The third gap of the optical superlattice −0.8 cos 2x + 1.5 cos 4x

An atom on the infinite line has H = −d²/dx² + V with V = −0.8 cos 2x + 1.5 cos 4x, of period π, in recoil units. Bound the gap between bands 3 and 4.

Bounds are rounded outwards (lower ones down, upper ones up). Percentages, and bounds on the gap for this V, come from the printed numbers.

V is even, so by Floquet theory gap n lies between the levels aₙ and bₙ that grow out of cos nx and sin nx. Here they are a₃ and b₃, of antiperiod π. Subdividing the period proves V ≥ v = −1.56, against −2.3 from the amplitudes alone.

a₃ is the second level among cos x, cos 3x, cos 5x, …, where
V cos x = −0.4 cos x + 0.35 cos 3x + 0.75 cos 5x
V cos 3x = 0.35 cos x − 0.4 cos 5x + 0.75 cos 7x
V cos 5x = 0.75 cos x − 0.4 cos 3x − 0.4 cos 7x + 0.75 cos 9x
V cos 7x = 0.75 cos 3x − 0.4 cos 5x − 0.4 cos 9x + 0.75 cos 11x
Twice the mean of f(H − E)g, for f and g up to cos 7x, is the matrix

  [0.6 − E, 0.35, 0.75, 0]
  [0.35, 9 − E, −0.4, 0.75]
  [0.75, −0.4, 25 − E, −0.4]
  [0, 0.75, −0.4, 49 − E]

At E = 8.9925 its pivots in Gaussian elimination (exact in sign) are −8.39, 0.0221, 9.92 and −0.243. As two are negative, min–max gives a₃ < 8.9925. On the omitted waves H − E ≥ q² + v − E, where q ≥ 9 is the wave number. So the Schur complement is at least the matrix minus Σ uuᵀ/(q² + v − E), with u each wave's column of couplings. For the lower bound take E = 8.9924:

omitted | u | denominator
cos 9x | (0, 0, 0.75, −0.4) | 81 − 1.56 − 8.9924 = 70.4476
cos 11x | (0, 0, 0, 0.75) | 121 − 1.56 − 8.9924 = 110.4476

The entries that change are
(3, 3): 16.0076 − 0.5625/70.4476 ≈ 15.99962
(3, 4): −0.4 + 0.3/70.4476 ≈ −0.39574
(4, 4): 40.0076 − 0.16/70.4476 − 0.5625/110.4476 ≈ 40.00024

The pivots become −8.39, 0.0222, 9.94 and 0.0213. As only one is negative, a₃ ≥ 8.9924.

b₃ is the second level among sin x, sin 3x, sin 5x, …, where
V sin x = 0.4 sin x − 1.15 sin 3x + 0.75 sin 5x
V sin 3x = −1.15 sin x − 0.4 sin 5x + 0.75 sin 7x
V sin 5x = 0.75 sin x − 0.4 sin 3x − 0.4 sin 7x + 0.75 sin 9x
V sin 7x = 0.75 sin 3x − 0.4 sin 5x − 0.4 sin 9x + 0.75 sin 11x
Up to sin 7x the matrix is

  [1.4 − E, −1.15, 0.75, 0]
  [−1.15, 9 − E, −0.4, 0.75]
  [0.75, −0.4, 25 − E, −0.4]
  [0, 0.75, −0.4, 49 − E]

At E = 9.1408 its pivots are −7.74, 0.0300, 7.23 and −0.0162. As two are negative, b₃ < 9.1408. For the lower bound take E = 9.1407:

omitted | u | denominator
sin 9x | (0, 0, 0.75, −0.4) | 81 − 1.56 − 9.1407 = 70.2993
sin 11x | (0, 0, 0, 0.75) | 121 − 1.56 − 9.1407 = 110.2993

The entries that change are
(3, 3): 15.8593 − 0.5625/70.2993 ≈ 15.85130
(3, 4): −0.4 + 0.3/70.2993 ≈ −0.39573
(4, 4): 39.8593 − 0.16/70.2993 − 0.5625/110.2993 ≈ 39.85192

The pivots become −7.74, 0.0302, 7.25 and 0.236. As only one is negative, b₃ ≥ 9.1407.

So 0.1482 ≤ b₃ − a₃ ≤ 0.1484. With other numbers of waves in each sector:

waves | a₃ | b₃ | uncertainty/gap | time
2 | [8.990, 9.015] | [9.138, 9.171] | 39% | 2 ms
3 | [8.991, 9.007] | [9.140, 9.155] | 21% | 2 ms
4 | [8.992407, 8.992418] | [9.140779, 9.140795] | 0.018% | 2 ms
5 | [8.9924074, 8.9924093] | [9.1407797, 9.1407814] | 0.0024% | 2 ms
6 | [8.99240752, 8.99240753] | [9.14077974, 9.14077975] | 1.3×10⁻⁵% | 2 ms

The gap therefore lies in [0.14837221, 0.14837223].

Perturbatively, a₃ − b₃ is about twice the amplitude for scattering from wave number −3 to 3. Keeping only forward steps:
−3 → −1 → 1 → 3: (−0.4)×(−0.4)×(−0.4)/(8×8) ≈ −0.00100
−3 → −1 → 3: (−0.4)×0.75/8 ≈ −0.0375
−3 → 1 → 3: 0.75×(−0.4)/8 ≈ −0.0375
Twice their sum is about −0.152, which is 1.02 times the true value.

Changing one amplitude:

amplitude of cos 4x | a₃ − b₃
−1.5 | [0.145, 0.146]
0 | [−0.00200, −0.00199]
0.75 | [−0.0764, −0.0763]
1.5 | [−0.149, −0.148]
3 | [−0.278, −0.277]
4.5 | [−0.380, −0.379]

The change of sign proves that gap 3 closes for some amplitude between −1.5 and 0.